Three charged spinless bosons on a sphere around a monopole

Three charged spinless bosons move on a continuous sphere of radius R = 1 bohr, pierced evenly by five flux quanta (all Landau levels, no Zeeman term). In units of R and ħ²/mR², and with kinetic momenta π, H = Σ½πᵢ² + ΣV over three pairs, with V = 1/r along the chord r. E is the lowest level with L = 7/2.

Bounds are rounded outwards (lower ones down, upper ones up). Gaps come from the printed numbers.

Shells l = 5/2, 7/2, 9/2, 11/2, … have energies 1.25, 4.75, 9.25, 14.75, … This symmetry first occurs in the configuration (5/2)³, and has 1, 3, 3, 3, 1, 6, 2, … multiplets at kinetic energies 3.75, 7.25, 10.75, 11.75, 14.25, 15.25, 17.25, … So r ≤ 2 gives E ≥ 3.75 + 3 × 0.5 = 5.25.

In Legendre polynomials 1/r = ΣPₖ and r = 4/3 − (4/5)P₁ − (4/21)P₂ − (4/45)P₃ − (4/77)P₄ − … By exchange symmetry and angular momentum J, that state and the first of some other symmetries have these numbers of pairs.
pair | J | ⟨1/r⟩ = ⟨P₀⟩ + ⟨P₁⟩ + … | ⟨r⟩ | L = 7/2 | L = 5/2 | L = 9/2 | L = 3/2
(5/2)², symmetric | 1 | 1 − 31/49 + 23/98 − 11/294 − 1/294 + … = 130/231 | 1800/1001 | 9/7 | 66/35 | 0 | 3/5
(5/2)², symmetric | 3 | 1 − 11/49 − 29/196 + 79/1764 + 19/1764 + … = 1105/1617 | 1.5366 | 2/3 | 11/90 | 13/6 | 12/5
(5/2)², symmetric | 5 | 1 + 25/49 + 25/196 + 25/1764 + 1/1764 + … = 4199/2541 | 0.89959 | 22/21 | 125/126 | 5/6 | 0
For L = 7/2, first order is 3.75 + 1 × (0.7236 + 0.4556 + 1.7312), so E ≤ 6.661. Bazley's V ≥ Π(ΠV⁻¹Π)⁻¹Π, with Π projecting on this configuration, puts 1/⟨r⟩ for ⟨1/r⟩, giving 3.75 + 1 × (0.7150 + 0.4339 + 1.1646) ≈ 6.064. The untouched levels start at 7.25, so E ≥ 6.063.

Projecting V + c on all products under a kinetic cut leaves the others above cut − 3c. For example 1/(V + 14.7) ≈ 0.0639 − 0.00346P₁ − 0.00303P₂ − 0.00270P₃ − … Against Rayleigh–Ritz there, relative to the Coulomb shift 2.68:
cut | multiplets | c | lower | upper | gap | time
11.75 | 7 | 1.7 | 6.322 | 6.473 | 5.6% | 30 ms
17.25 | 17 | 3.6 | 6.359 | 6.448 | 3.3% | 70 ms
24.25 | 37 | 5.9 | 6.376 | 6.441 | 2.4% | 0.16 s
34.75 | 78 | 9.4 | 6.390 | 6.434 | 1.6% | 0.39 s
50.75 | 157 | 14.7 | 6.399 | 6.431 | 1.2% | 3.1 s
At the last cut c = 0 would give 6.363. Altogether 6.399 ≤ E ≤ 6.431. In the trial state's main configurations, the projected (and trial) state has weight 0.965 (0.960) in (5/2)³, 0.029 (0.033) in (5/2)²(7/2), 0.003 (0.004) in (5/2)(7/2)² and 0.001 (0.001) in (5/2)²(9/2), and its pairs average P₁ ≈ −0.188 (−0.190), P₂ ≈ 0.071 (0.067) and P₃ ≈ −0.039 (−0.041).

The same method encloses those other symmetries' lowest levels.
symmetry | first in | first order | lowest level | against E
L = 5/2 | (5/2)³ | 3.75 + 1 × (1.0612 + 0.0835 + 1.6394) ≈ 6.534 | [6.274, 6.309] | 0.090 to 0.157 below
L = 9/2 | (5/2)³ | 3.75 + 1 × (1.4806 + 1.3771) ≈ 6.608 | [6.360, 6.387] | 0.012 to 0.071 below
L = 3/2 | (5/2)³ | 3.75 + 1 × (0.3377 + 1.6401) ≈ 5.728 | [5.72012, 5.72026] | 0.67874 to 0.71088 below